Rotating before bounding: four Pauli strings on three qubits

Each site has a spin ½ with Pauli matrices X, Y, Z, and a string is a product of these. Enclose the lowest eigenvalue E₀ of
  (a) H = X₂ − Z₁Z₂ + X₁Y₂ − X₁Y₂Z₃
  (b) H = 3X₂ + Z₁Z₂ + 2X₁Y₂ + 2X₁Y₂Z₃
  (c) H = −4X₂ + 3Z₁Z₂ − X₁Y₂ + 4X₁Y₂Z₃
  (d) H = 2X₂ + Z₁Z₂ − 2X₁Y₂ + X₁Y₂Z₃

Bounds, including intermediate ones, are rounded outwards (lower ones down, upper ones up). Percentages come from the rounded numbers as printed.

(a) A sum Σ aP of mutually anticommuting strings squares to Σ a², so it is at least −√(Σ a²). Splitting the terms into such groups,
  X₂ − Z₁Z₂ ≥ −√(1 + 1) = −√2
  X₁Y₂ − X₁Y₂Z₃ ≥ −2 (term by term)
and E₀ ≥ −2 − √2 ≥ −3.4143.

A unitary U = exp(iθG/2) keeps the spectrum but changes this bound, so G and θ can be chosen to improve it. A string P that anticommutes with G becomes U†PU = cP + i·sPG, where c = cos θ and s = sin θ. G = X₁Z₂ with c = 0.6, s = 0.8 sends
  X₂ → 0.6X₂ + 0.8X₁Y₂, −Z₁Z₂ → −0.6Z₁Z₂ + 0.8Y₁, X₁Y₂ → 0.6X₁Y₂ − 0.8X₂, −X₁Y₂Z₃ → −0.6X₁Y₂Z₃ + 0.8X₂Z₃
and gives H′ = −0.2X₂ + 1.4X₁Y₂ − 0.6Z₁Z₂ + 0.8Y₁ − 0.6X₁Y₂Z₃ + 0.8X₂Z₃.

Grouping again,
  0.8Y₁ − 0.6Z₁Z₂ ≥ −1
  −0.2X₂ − 0.6X₁Y₂Z₃ ≥ −0.633
  1.4X₁Y₂ + 0.8X₂Z₃ ≥ −1.613
so E₀ ≥ −3.246.

For an upper bound, use the original H and take the state (unnormalized, with Z = 1 on ↑):
  6|↑↑↓⟩ − |↑↓↓⟩ + i|↓↑↓⟩ − 6i|↓↓↓⟩ on sites 1, 2 and 3, with ⟨X₂⟩ = −12/37, ⟨X₁Y₂⟩ = −35/37, ⟨Z₁Z₂⟩ = ⟨X₁Y₂Z₃⟩ = 35/37
This gives ⟨H⟩ = −12/37 − 35/37 − 35/37 − 35/37 = −117/37 ≤ −3.1621.

Hence −3.246 ≤ E₀ ≤ −3.1621, a gap of 2.7% of the trial energy's depth below the spectrum's mean (at 0). Numerically (uncertified) E₀ ≈ −3.1623, so the lower bound has over 99% of the slack.

(b) Grouping the terms,
  3X₂ + 2X₁Y₂ ≥ −√(9 + 4) = −√13
  Z₁Z₂ + 2X₁Y₂Z₃ ≥ −3 (term by term)
and E₀ ≥ −3 − √13 ≥ −6.6056.

G = X₁Z₂ with c = 0.6, s = 0.8 sends
  3X₂ → 1.8X₂ + 2.4X₁Y₂, Z₁Z₂ → 0.6Z₁Z₂ − 0.8Y₁, 2X₁Y₂ → 1.2X₁Y₂ − 1.6X₂, 2X₁Y₂Z₃ → 1.2X₁Y₂Z₃ − 1.6X₂Z₃
and gives H′ = 0.2X₂ + 3.6X₁Y₂ + 0.6Z₁Z₂ − 0.8Y₁ + 1.2X₁Y₂Z₃ − 1.6X₂Z₃.

Grouping again,
  −0.8Y₁ + 1.2X₁Y₂Z₃ ≥ −1.443
  0.2X₂ + 0.6Z₁Z₂ ≥ −0.633
  3.6X₁Y₂ − 1.6X₂Z₃ ≥ −3.94
so E₀ ≥ −6.016.

For an upper bound, use the original H and take the state:
  |↑↑↑⟩ − 4|↑↓↑⟩ − 4i|↓↑↑⟩ + i|↓↓↑⟩ on sites 1, 2 and 3, with ⟨X₂⟩ = −8/17, ⟨X₁Y₂⟩ = ⟨Z₁Z₂⟩ = ⟨X₁Y₂Z₃⟩ = −15/17
This gives ⟨H⟩ = 3·(−8/17) − 15/17 + 2·(−15/17) + 2·(−15/17) = −99/17 ≤ −5.8235.

Hence −6.016 ≤ E₀ ≤ −5.8235, a gap of 3.3% of the trial energy's depth below the spectrum's mean (at 0). Numerically E₀ ≈ −5.8310, so the lower bound has 96% of the slack.

(c) Grouping the terms,
  −4X₂ + 4X₁Y₂Z₃ ≥ −√(16 + 16) = −4√2
  3Z₁Z₂ − X₁Y₂ ≥ −4 (term by term)
and E₀ ≥ −4 − 4√2 ≥ −9.6569.

G = Z₁Y₂ with c = 0.6, s = 0.8 sends
  −4X₂ → −2.4X₂ + 3.2Z₁Z₂, 3Z₁Z₂ → 1.8Z₁Z₂ + 2.4X₂, −X₁Y₂ → −0.6X₁Y₂ − 0.8Y₁, 4X₁Y₂Z₃ → 2.4X₁Y₂Z₃ + 3.2Y₁Z₃
and gives H′ = 5Z₁Z₂ − 0.6X₁Y₂ − 0.8Y₁ + 2.4X₁Y₂Z₃ + 3.2Y₁Z₃.

Grouping again,
  −0.8Y₁ + 2.4X₁Y₂Z₃ ≥ −2.53
  5Z₁Z₂ + 3.2Y₁Z₃ ≥ −5.937
  −0.6X₁Y₂ ≥ −0.6
so E₀ ≥ −9.067.

For an upper bound, use the original H and take the state:
  i|↑↑↓⟩ + 4i|↑↓↓⟩ + 4|↓↑↓⟩ + |↓↓↓⟩ on sites 1, 2 and 3, with ⟨X₂⟩ = 8/17, ⟨X₁Y₂⟩ = 15/17, ⟨Z₁Z₂⟩ = ⟨X₁Y₂Z₃⟩ = −15/17
This gives ⟨H⟩ = −4·(8/17) + 3·(−15/17) − 15/17 + 4·(−15/17) = −152/17 ≤ −8.9411.

Hence −9.067 ≤ E₀ ≤ −8.9411, a gap of 1.4% of the trial energy's depth below the spectrum's mean (at 0). Numerically E₀ ≈ −8.9443, so the lower bound has 97% of the slack.

(d) Grouping the terms,
  2X₂ − 2X₁Y₂ ≥ −√(4 + 4) = −2√2
  Z₁Z₂ + X₁Y₂Z₃ ≥ −2 (term by term)
and E₀ ≥ −2 − 2√2 ≥ −4.8285.

G = Z₁Y₂ with c = 0.96, s = 0.28 sends
  2X₂ → 1.92X₂ − 0.56Z₁Z₂, Z₁Z₂ → 0.96Z₁Z₂ + 0.28X₂, −2X₁Y₂ → −1.92X₁Y₂ − 0.56Y₁, X₁Y₂Z₃ → 0.96X₁Y₂Z₃ + 0.28Y₁Z₃
and gives H′ = 2.2X₂ + 0.4Z₁Z₂ − 1.92X₁Y₂ − 0.56Y₁ + 0.96X₁Y₂Z₃ + 0.28Y₁Z₃.

Grouping again,
  −0.56Y₁ + 0.96X₁Y₂Z₃ ≥ −1.112
  2.2X₂ − 1.92X₁Y₂ ≥ −2.92
  0.4Z₁Z₂ + 0.28Y₁Z₃ ≥ −0.489
so E₀ ≥ −4.521.

For an upper bound, use the original H and take the state:
  −i|↑↑↓⟩ + 4i|↑↓↓⟩ + 4|↓↑↓⟩ − |↓↓↓⟩ on sites 1, 2 and 3, with ⟨X₂⟩ = −8/17, ⟨X₁Y₂⟩ = 15/17, ⟨Z₁Z₂⟩ = ⟨X₁Y₂Z₃⟩ = −15/17
This gives ⟨H⟩ = 2·(−8/17) − 15/17 − 2·(15/17) − 15/17 = −76/17 ≤ −4.4705.

Hence −4.521 ≤ E₀ ≤ −4.4705, a gap of 1.1% of the trial energy's depth below the spectrum's mean (at 0). Numerically E₀ ≈ −4.4721, so the lower bound has 97% of the slack.